Weighted clusters for the spin-1 Heisenberg model on the Union Jack lattice with centred triangles, J = (1, 0.6, 0.5, 0.2)

Spins 1 sit on the infinite Union Jack lattice with centred triangles. Its 2D cell has six sites (A, B, C1 to C4), and A(1,0) is A shifted by (1,0) cells. Each cell's 18 bonds form four symmetry classes:
class 1, J₁ = 1: A–A(1,0), A–A(0,1) (making a connected net)
class 2, J₂ = 0.6: A–B, A–B(1,0), A–B(0,−1), A–B(1,−1) (making a connected net)
class 3, J₃ = 0.5: A–C1, A–C1(1,0), A–C2, A–C2(1,0), A–C3, A–C3(0,−1), A–C4, A–C4(0,−1) (spokes, making a connected net)
class 4, J₄ = 0.2: B–C1(0,1), B–C2, B–C3, B–C4(−1,0) (spokes, making four-arm stars)
H = Σ J Sᵢ·Sⱼ counts each bond once, with ħ = 1. Bound the ground-state energy per site, e.

Bounds are rounded outwards (lower ones down, upper ones up). Unless stated otherwise, gaps and percentages come from the printed numbers.

Let c₁, c₂, c₃, c₄ be the means of ⟨S·S⟩ over each class. Then e = (1/3)c₁ + 0.4 c₂ + (2/3)c₃ + (2/15)c₄. Adding angular momenta shows −c₄ ≥ −1 on a bond, c₁ + 2c₃ ≥ −3 on a triangle (A, C1, A(−1,0)) and c₁ + 2c₂ + 2c₃ + c₄ ≥ −4 on a tetrahedron (A, B, C3, A(0,1)). Multiplying by 1/15, 2/15 and 0.2 and summing gives e ≥ −1.2667.

Any state bounds e from above. These repeat a unit along the given cell vectors, perhaps with commuting or disjoint gates on top, so that interval arithmetic can evaluate them on the infinite lattice.
optimized unit | repeated by | e ≤
twelve unentangled spins | (1,1) (1,−1) | −0.6266
twelve spins with 36 commuting gates exp(−iθSᶻSᶻ), one a bond, in local axes | (1,1) (1,−1) | −0.7195
one 10-site and two 1-site clusters | (1,1) (1,−1) | −0.6805
one 10-site and two 1-site clusters joined by two 3-site gates | (1,1) (1,−1) | −0.6901

For Anderson's cluster bound, spread one cell's total couplings, 2 for c₁, 2.4 for c₂, 4 for c₃ and 0.8 for c₄, over the matching terms in a cluster, to make an operator W. Averaged over its symmetry copies, ⟨W⟩ = 6e in the ground state, so e ≥ λ/6 for its lowest eigenvalue λ. The weights can be tuned, and other terms added with weights that cancel over equivalent places, since neither changes that average. These are five of 38 clusters tried with tuned weights, each the best trade-off of bound and simplicity in its size range, except IV, picked as a weaker contrast:
I, C1 with its three neighbours and one further site: C1, B(0,−1), A, A(−1,0), C2
II, a class-1 bond with four of its 26 neighbours: A, A(1,0), C1(1,0), C2(1,0), B(1,0), B(1,−1)
III, a triangle with five of its 17 neighbours: A, B, C3, A(0,1), C4, B(1,0), C2, A(−1,0)
IV, a class-1 bond with four of its 26 neighbours and two further sites: A, A(1,0), C1(1,0), C2(1,0), B(1,0), B(1,−1), C1(1,1), C2(1,−1)
V, a class-2 bond with eight of its 18 neighbours: A, B, C2, C3, A(−1,0), A(0,1), C1, C4, B(1,0), B(0,−1)

The table has certified lower bounds on e, with the number of free weights in brackets. The gap is from a row's best bound to the best trial state's energy, relative to that energy's magnitude, 0.7195.
cluster | sites | bonds by class | equal weights | tuned weights | added pair terms | added four-site terms | gap | seconds
I | 5 | 1+2+4+1 | −0.9954 | −0.9666 (1) | −0.9640 (2) | none free | 34% | 0.1
II | 6 | 1+4+4+2 | −0.9334 | none free | none free | none free | 30% | 0.1
III | 8 | 2+5+6+3 | −0.9570 | −0.8697 (12) | −0.8654 (28) | −0.8548 (76) | 19% | 13
IV | 8 | 1+4+4+4 | −1.0461 | −0.9107 (1) | −0.9102 (2) | none free | 27% | 0.8
V | 10 | 2+7+8+4 | −0.8662 | −0.8328 (7) | −0.8313 (16) | not run | 16% | 34
On V, tuned weights close 23% of the gap from −0.8662 and added pair terms 1.0%.

Number the sites of V from 1 to 10. Each row's terms share its weight evenly.
for | terms | equal weight | mean in a ground state of that W | tuned weight
c₁ | 1–5, 1–6 | 2 | 0.206 | 2
c₂ | 1–2 | 12/35 | 0.009 | 0.558
c₂ | 1–9, 1–10 | 24/35 | −0.871 | 0.854
c₂ | 2–5, 2–6 | 24/35 | −1.158 | 0.475
c₂ | 5–10, 6–9 | 24/35 | −0.955 | 0.513
c₃ | 1–3, 1–4 | 1 | −1.147 | 1.23
c₃ | 1–7, 1–8 | 1 | −0.872 | 1.25
c₃ | 3–5, 4–6 | 1 | −0.856 | 0.758
c₃ | 5–7, 6–8 | 1 | −1.203 | 0.762
c₄ | 2–3, 2–4 | 0.4 | 0.303 | 0.274
c₄ | 7–10, 8–9 | 0.4 | 0.980 | 0.526
Equal weights let c₂ be −1.158 on 2–5 but 0.009 on the equivalent 1–2. Tuning gives these two terms the weights 0.24 and 0.56, and both means become −0.853 in a mixture of the tuned W's lowest states. For total Sᶻ = 2, 3, 4, 5, 6, W's lowest levels are −4.9969, −4.9969, −4.9969, −4.9966, −4.7232, and no other sector goes below the least of them. With these rounded weights, interval Cholesky factorization proves W ≥ −4.9970, so e ≥ −0.8329. The table's −0.8328 comes from a separate certificate, with the weights tuned to seven decimals.

That optimum still tells apart operators that the lattice makes equivalent. Added terms equalize the sets (a) and (b) in turn, each the best of up to four tried, using four of the nine further free weights.
set | added terms | mean just before its turn | weight
(a) | (S·S)² on 1–3, 1–4 | 1.947 | 0.039
(a) | (S·S)² on 1–7, 1–8 | 1.956 | 0.057
(a) | (S·S)² on 3–5, 4–6 | 1.876 | −0.055
(a) | (S·S)² on 5–7, 6–8 | 1.870 | −0.041
(b) | S·S on 2–7, 2–8 | 0.888 | −0.142
(b) | S·S on 3–10, 4–9 | 0.946 | 0.142
The eleven earlier weights are now 2, 0.547, 0.875, 0.464, 0.514, 1.284, 1.339, 0.675, 0.702, 0.317, 0.483. With this rounding, W ≥ −4.9882, so e ≥ −0.8314, a gain of 0.0015. With unrounded weights, the two steps bring 51% and 49% of the gain. The table's −0.8313 comes from a separate certificate, with all 16 free weights tuned to seven decimals.

The best lower bound is the table's entry for V with added pair terms, whose certificate isn't printed. So −0.8313 ≤ e ≤ −0.7195, which is 0.0929 to 0.2047 below the unentangled state's −0.6266.
uncertified mean | optimum of cluster V | best trial state | difference × coefficient in e
c₁ | 0.1445 | 0.5364 | 0.1306
c₂ | −0.8568 | −0.9470 | −0.0361
c₃ | −0.9781 | −0.9758 | 0.0015
c₄ | 0.8654 | 0.9828 | 0.0157
The last column adds up to 0.1117, which differs from cluster V's gap of 0.1118 owing to rounding.

Retuning cluster III, without added terms, at other values of J₃ gives these bounds, beside its uncertified means:
J₃ | e ≥ | c₁ | c₂ | c₃ | c₄
−0.1 | −0.7911 | −1.29 | −0.35 | 0.28 | −1.39
0.1 | −0.7290 | −1.41 | −0.22 | 0.15 | −1.43
0.3 | −0.7287 | −1.37 | −0.10 | −0.11 | −1.39
0.7 | −1.1772 | 0.73 | −1.00 | −1.22 | 0.91
0.9 | −1.5088 | 0.81 | −0.98 | −1.26 | 0.93
1.3 | −2.1876 | 0.84 | −0.93 | −1.28 | 0.92
Used as a trial state at another J₃, the original ground state has energy e + ((4/3)c₃)(J₃ − 0.5), which can't be below that row's bound. Since e ≤ −0.7195, J₃ = 1.3 gives c₃ ≥ (−2.1876 + 0.7195)/(16/15) ≥ −1.377 and J₃ = 0.1 gives c₃ ≤ (−0.7290 + 0.7195)/(−8/15) ≤ 0.018.